An atom without the Pauli principle: 36 bosons around a charge 36

In atomic units and in the continuum, 36 bosons of unit mass around a fixed charge 36 have H = Σ (pᵢ²/2 − 36/rᵢ) + Σ 1/rᵢⱼ, with 630 pairs. Bound the lowest energy E.

Final and intermediate bounds are rounded outwards (lower ones down, upper ones up), with their coefficients rounded in the safe direction. Gaps and percentages come from the printed numbers.

1. No repulsion. All 36 can be in 1s, so E ≥ −36·36²/2 ≥ −23330.

2. Pair projections. Let Pᵢ project particle i on e^(−36r), outside which its energy is at least −162. Two particles in e^(−36r) have ⟨r₁₂⟩ = 35/576, so by Cauchy–Schwarz 1/rᵢⱼ ≥ (576/35)PᵢPⱼ. With n = Σ Pᵢ,
H ≥ −5832 − 486n + (288/35)n(n − 1).
Raising n lowers this while n < 945/32, so the worst n is 30: E ≥ −5832 − 14580 + 50112/7 = −92772/7 ≥ −13260.

3. Hulthén screening. With v = δ/(e^(δr) − 1), 36 bosons in the potential −36v have at least S = −18(36 − δ/2)² = −23328 + 648δ − 9δ²/2. A cloud with potential Q(1/r − v) turns p²/2 − 36/r into Q/36 of the screened operator plus 1 − Q/36 of the bare one, and each is filled separately. The kernel w = 1/r − v has a positive Fourier transform (Mathieu's inequality), and w(0) = δ/2. So the w-energy of 36 unit charges and a central −Q, self-energies included, isn't negative: Σ 1/rᵢⱼ ≥ QΣ w(rᵢ) − (36 + Q²)δ/4. Here and below, the rows show the best Q from a scan of integers, and a few others.
Q = 18: E ≥ (1/2)S − (1/2)·23330 − (36/4 + 324/4)δ ≥ −23330 + 234δ − 2.25δ², at least −17250 for δ = 52.
Q = 24: E ≥ (2/3)S − (1/3)·23330 − (36/4 + 576/4)δ ≥ −23330 + 279δ − 3δ², at least −16850 for δ = 46.
Q = 36: E ≥ S − (36/4 + 1296/4)δ ≥ −23330 + 315δ − 4.5δ², at least −17820 for δ = 35.

4. Onsager's inequality with a fitted potential. The kernel (1 − e^(−μr))/r < 1/r is positive definite, and completing its square about a potential u(r)/r with u(0) = 0 gives Σ 1/rᵢⱼ ≥ Σ u(rᵢ)/rᵢ − ½∫(u′² + u″²/μ²)dr − 18μ. Choose a positive orbital φ with the cusp 36, and read off the Φ = u/r that makes it the ground state of p²/2 − 36/r + Φ. The rows are at and near φ's optimized power.
For φ = y·e^(−19r) with y = 1/(1 + 17r), the level is −180.5 and Φ = 612y + 289y². Then u′ = 323y² + 578y³, u″ = −17(646y³ + 1734y⁴) and dr = −dy/(17y²), so
∫u′² = (323²/3 + 323·289 + 0.8·289²)/17 ≤ 11470, ∫u″² = 17·(0.8·323² + 4·323·289 + 36·289²/7) ≤ 15070000,
and μ = 90 gives E ≥ −36·180.5 − 11470/2 − 15070000/(2·90²) − 1620 ≥ −14790.
For φ = y²·e^(−14r) with y = 1/(1 + 11r), the level is −98 and Φ = 550y + 363y². Then u′ = 187y² + 726y³, u″ = −11(374y³ + 2178y⁴) and dr = −dy/(11y²), so
∫u′² = (187²/3 + 187·363 + 0.8·363²)/11 ≤ 16820, ∫u″² = 11·(0.8·187² + 4·187·363 + 36·363²/7) ≤ 10750000,
and μ = 80 gives E ≥ −36·98 − 16820/2 − 10750000/(2·80²) − 1440 ≥ −14220.

5. A trial state. All 36 in e^(−ζr), where ⟨1/r₁₂⟩ = 5ζ/8, have ⟨H⟩ = 18ζ² − 1296ζ + 1575ζ/4. At ζ = 401/16, E ≤ −36·(401/16)²/2 ≤ −11300.

Result: −13260 ≤ E ≤ −11300. Relative to the trial energy's rise above step 1, 12030, the gaps are 16.3% (pair projections), 46.1% (Onsager, Hulthén cloud) and 24.3% (Onsager, fitted orbital). The best product state has −11640 (uncertified), 1620 above the lower bound and 340 below the upper. For the power 2, the terms in μ come to about 2280, or 78.1% of that bound's gap of 2920.

Second case. 36 bosons of unit mass around a fixed charge 45 have H = Σ (pᵢ²/2 − 45/rᵢ) + Σ 1/rᵢⱼ, with 630 pairs.

1. No repulsion. All 36 can be in 1s, so E ≥ −36·45²/2 = −36450.

2. Pair projections. Let Pᵢ project particle i on e^(−45r), outside which its energy is at least −2025/8. Two particles in e^(−45r) have ⟨r₁₂⟩ = 7/144, so by Cauchy–Schwarz 1/rᵢⱼ ≥ (144/7)PᵢPⱼ. With n = Σ Pᵢ,
H ≥ −18225/2 − 6075n/8 + (72/7)n(n − 1).
Raising n lowers this while n < 4725/128, so the worst n is 36: E ≥ −18225/2 − 54675/2 + 12960 = −23490.

3. Hulthén screening. With v = δ/(e^(δr) − 1), 36 bosons in the potential −45v have at least S = −18(45 − δ/2)² = −36450 + 810δ − 9δ²/2.
Q = 18: E ≥ (2/5)S − (3/5)·36450 − (36/4 + 324/4)δ ≥ −36450 + 234δ − 1.8δ², at least −28850 for δ = 65.
Q = 24: E ≥ (8/15)S − (7/15)·36450 − (36/4 + 576/4)δ ≥ −36450 + 279δ − 2.4δ², at least −28350 for δ = 58.
Q = 36: E ≥ (4/5)S − (1/5)·36450 − (36/4 + 1296/4)δ ≥ −36450 + 315δ − 3.6δ², at least −29560 for δ = 44.

4. Onsager's inequality with a fitted potential. The kernel (1 − e^(−μr))/r < 1/r is positive definite, and completing its square about a potential u(r)/r with u(0) = 0 gives Σ 1/rᵢⱼ ≥ Σ u(rᵢ)/rᵢ − ½∫(u′² + u″²/μ²)dr − 18μ.
For φ = y^0.7·e^(−28.2r) with y = 1/(1 + 24r), the level is −397.62 and Φ = 876.96y + 342.72y². Then u′ = 534.24y² + 685.44y³, u″ = −24(1068.48y³ + 2056.32y⁴) and dr = −dy/(24y²), so
∫u′² = (534.24²/3 + 534.24·342.72 + 0.8·342.72²)/24 ≤ 15510, ∫u″² = 24·(0.8·534.24² + 4·534.24·342.72 + 36·342.72²/7) ≤ 37560000,
and μ = 130 gives E ≥ −36·397.62 − 15510/2 − 37560000/(2·130²) − 2340 ≥ −25530.
For φ = y^1.3·e^(−22.9r) with y = 1/(1 + 17r), the level is −262.205 and Φ = 881.79y + 432.055y². Then u′ = 449.735y² + 864.11y³, u″ = −17(899.47y³ + 2592.33y⁴) and dr = −dy/(17y²), so
∫u′² = (449.735²/3 + 449.735·432.055 + 0.8·432.055²)/17 ≤ 24190, ∫u″² = 17·(0.8·449.735² + 4·449.735·432.055 + 36·432.055²/7) ≤ 32290000,
and μ = 120 gives E ≥ −36·262.205 − 24190/2 − 32290000/(2·120²) − 2160 ≥ −24820.
For φ = y³·e^(−12r) with y = 1/(1 + 11r), the level is −72 and Φ = 759y + 726y². Then u′ = 33y² + 1452y³, u″ = −11(66y³ + 4356y⁴) and dr = −dy/(11y²), so
∫u′² = (33²/3 + 33·726 + 0.8·726²)/11 ≤ 40550, ∫u″² = 11·(0.8·33² + 4·33·726 + 36·726²/7) ≤ 30890000,
and μ = 120 gives E ≥ −36·72 − 40550/2 − 30890000/(2·120²) − 2160 ≥ −26100.

5. A trial state. All 36 in e^(−ζr), where ⟨1/r₁₂⟩ = 5ζ/8, have ⟨H⟩ = 18ζ² − 1620ζ + 1575ζ/4. At ζ = 545/16, E ≤ −36·(545/16)²/2 ≤ −20880.

Result: −23490 ≤ E ≤ −20880. Relative to the trial energy's rise above step 1, 15570, the gaps are 16.8% (pair projections), 48.0% (Onsager, Hulthén cloud) and 25.3% (Onsager, fitted orbital). The best product state has −21210 (uncertified). For the power 1.3, the terms in μ come to about 3280, or 83.2% of that bound's gap of 3940.